Bounds on the spin states of ions of spin 1/2 and 1 joined by a ligand at 150°

The cluster has five orbitals and seven electrons, with model parameters in eV:
- ion A: orbital d₁ at ε = −1; U = 4
- ligand L: orbitals x and y at ε = −6; U = 3, J = 0.6
- ion B: orbitals d₁ and d₂ at ε = −3.8; U = 4, J = 0.6
Each atom has Σ εᵢnᵢ + U Σ nᵢ↑nᵢ↓, plus Kanamori's (U − 5J/2)nᵢnⱼ − 2J Sᵢ·Sⱼ + J(c†ᵢ↑c†ᵢ↓cⱼ↓cⱼ↑ + h.c.) for each pair of its orbitals. The hopping −t Σσ (c†ᵢσ cⱼσ + h.c.) has t = 0.97 for A(d₁)–L(x); t = −0.97 for B(d₁)–L(x); t = 0.26 for A(d₁)–L(y) and B(d₁)–L(y).

E(S) is this finite model's lowest energy with total spin S, measured from −18.4 eV, the rounded minimum without hopping. Which spin is lowest, and how much of the Hilbert space does a proof need?

Bounds are rounded outwards (lower ones down, upper ones up, after a tiny safety margin that can shift even round values). Unless stated otherwise, differences and percentages come from the printed numbers.

Write n(s) for an atom with n electrons and spin s. The atomic multiplets used below are
- A: 0(0) at 0; 1(1/2) at −1; 2(0) at 2
- L: 2(1) at −10.8; 2(0) at −9.6 and −8.4; 3(1/2) at −12; 4(0) at −12
- B: 1(1/2) at −3.8; 2(1) at −5.4; 2(0) at −4.2; 3(1/2) at −2.4

Sort the states of spin S into classes by the multiplet on each atom. If a state's parts have lengths xₖ, then ⟨H⟩ ≥ Σ fₖxₖ² − 2Σ τₖₗxₖxₗ, where fₖ is class k's atomic energy and τₖₗ, for l < k, is the norm of the hopping between two classes. So this comparison matrix's lowest eigenvalue bounds E(S) from below. H also conserves the parity of the electron count in each of {A(d₁), L(x), L(y), B(d₁)} and B(d₂), so each parity sector can have its own matrix, and E(S) is at least the least of their bounds. Numerically a lowest state lies in (even, odd) for S = 1/2 and 3/2. There the matrix has 10 classes for S = 1/2 and four classes for S = 3/2.

class | A L B | f | τ to earlier rows, S = 1/2 | τ to earlier rows, S = 3/2 | x² at the bound, S = 1/2 | true weight
1 | 1(1/2) 4(0) 2(1) | 0 | – | – | 0.684 | 0.810
2 | 1(1/2) 4(0) 2(0) | 1.2 | – | no such state | 0.053 | 0.0009
3 | 1(1/2) 3(1/2) 3(1/2) | 3 | 1.00 to 1, 1.00 to 2 | 1.00 to 1 | 0.142 | 0.088
4 | 2(0) 3(1/2) 2(1) | 3 | 1.00 to 1 | 1.00 to 1 | 0.081 | 0.085
5 | 0(0) 4(0) 3(1/2) | 4 | 1.42 to 3 | no such state | 0.012 | 0.006
6 | 2(0) 3(1/2) 2(0) | 4.2 | 1.00 to 2 | no such state | 0.007 | 0.0006
7 | 2(0) 4(0) 1(1/2) | 4.6 | 1.23 to 4, 0.710 to 6 | no such state | 0.006 | 0.004
8 | 2(0) 2(1) 3(1/2) | 7.2 | 1.00 to 3, 0.502 to 4, 0.870 to 6 | 1.00 to 3, 1.00 to 4 | 0.006 | 0.0003
9 | 2(0) 2(0) 3(1/2) | 8.4 | 1.00 to 3, 0.870 to 4, 0.502 to 6 | no such state | 0.005 | 0.003
10 | 2(0) 2(0) 3(1/2) | 9.6 | 1.00 to 3, 0.870 to 4, 0.502 to 6 | no such state | 0.004 | 0.002

With their entries unrounded, the matrices' lowest eigenvalues are at least −0.803 and −0.604. Next, keep all states below a cut in f. Alone they give an upper bound. Keeping their coupling to the rest, whose own block is replaced by floors from its comparison matrix, gives a lower bound. For S = 1/2 the cuts keep 1, 4, 24 and 35 of 40 states. The last row is a verified diagonalization, and the others took 0.1 s in all.

method | E(1/2) | E(3/2)
classes by charge alone | ≥ −1.013 | ≥ −0.611
classes by multiplet | ≥ −0.927 | ≥ −0.611
classes by multiplet and parity | ≥ −0.803 | ≥ −0.604
cut at 1 eV | [−0.803, 0.001] | [−0.604, 0.001]
cut at 3 eV | [−0.803, 0.001] | [−0.604, 0.001]
cut at 6 eV | [−0.654, −0.601] | [−0.576, −0.565]
cut at 10 eV | [−0.654, −0.653] | [−0.576, −0.575]
all states | [−0.6532, −0.6531] | [−0.5753, −0.5752]

For S = 1/2 the multiplet bound in the sector shown misses the last row's upper end by 0.1499 eV, or 23% of |E(1/2)|, which measures the gain from hopping. Making the true state's couplings between classes all negative accounts for 0.1% of the unrounded slack; that part is interference around loops of classes. The ground state is a doublet, and the quartet is 77.8 to 78.0 meV higher. Given its upper bound, the rows down to classes by charge alone already exclude the other spin shown.

With every hopping scaled, the bound by multiplet and parity and a numerical eigenvector give these brackets.

factor | E(1/2) | E(3/2) | width/|E(1/2)|
0.25 | [−0.04265, −0.04194] | [−0.04169, −0.04150] | 1.7%
0.5 | [−0.178, −0.166] | [−0.1630, −0.1604] | 7.2%
1.5 | [−1.887, −1.419] | [−1.230, −1.138] | 33%
2 | [−3.228, −2.401] | [−1.972, −1.783] | 34%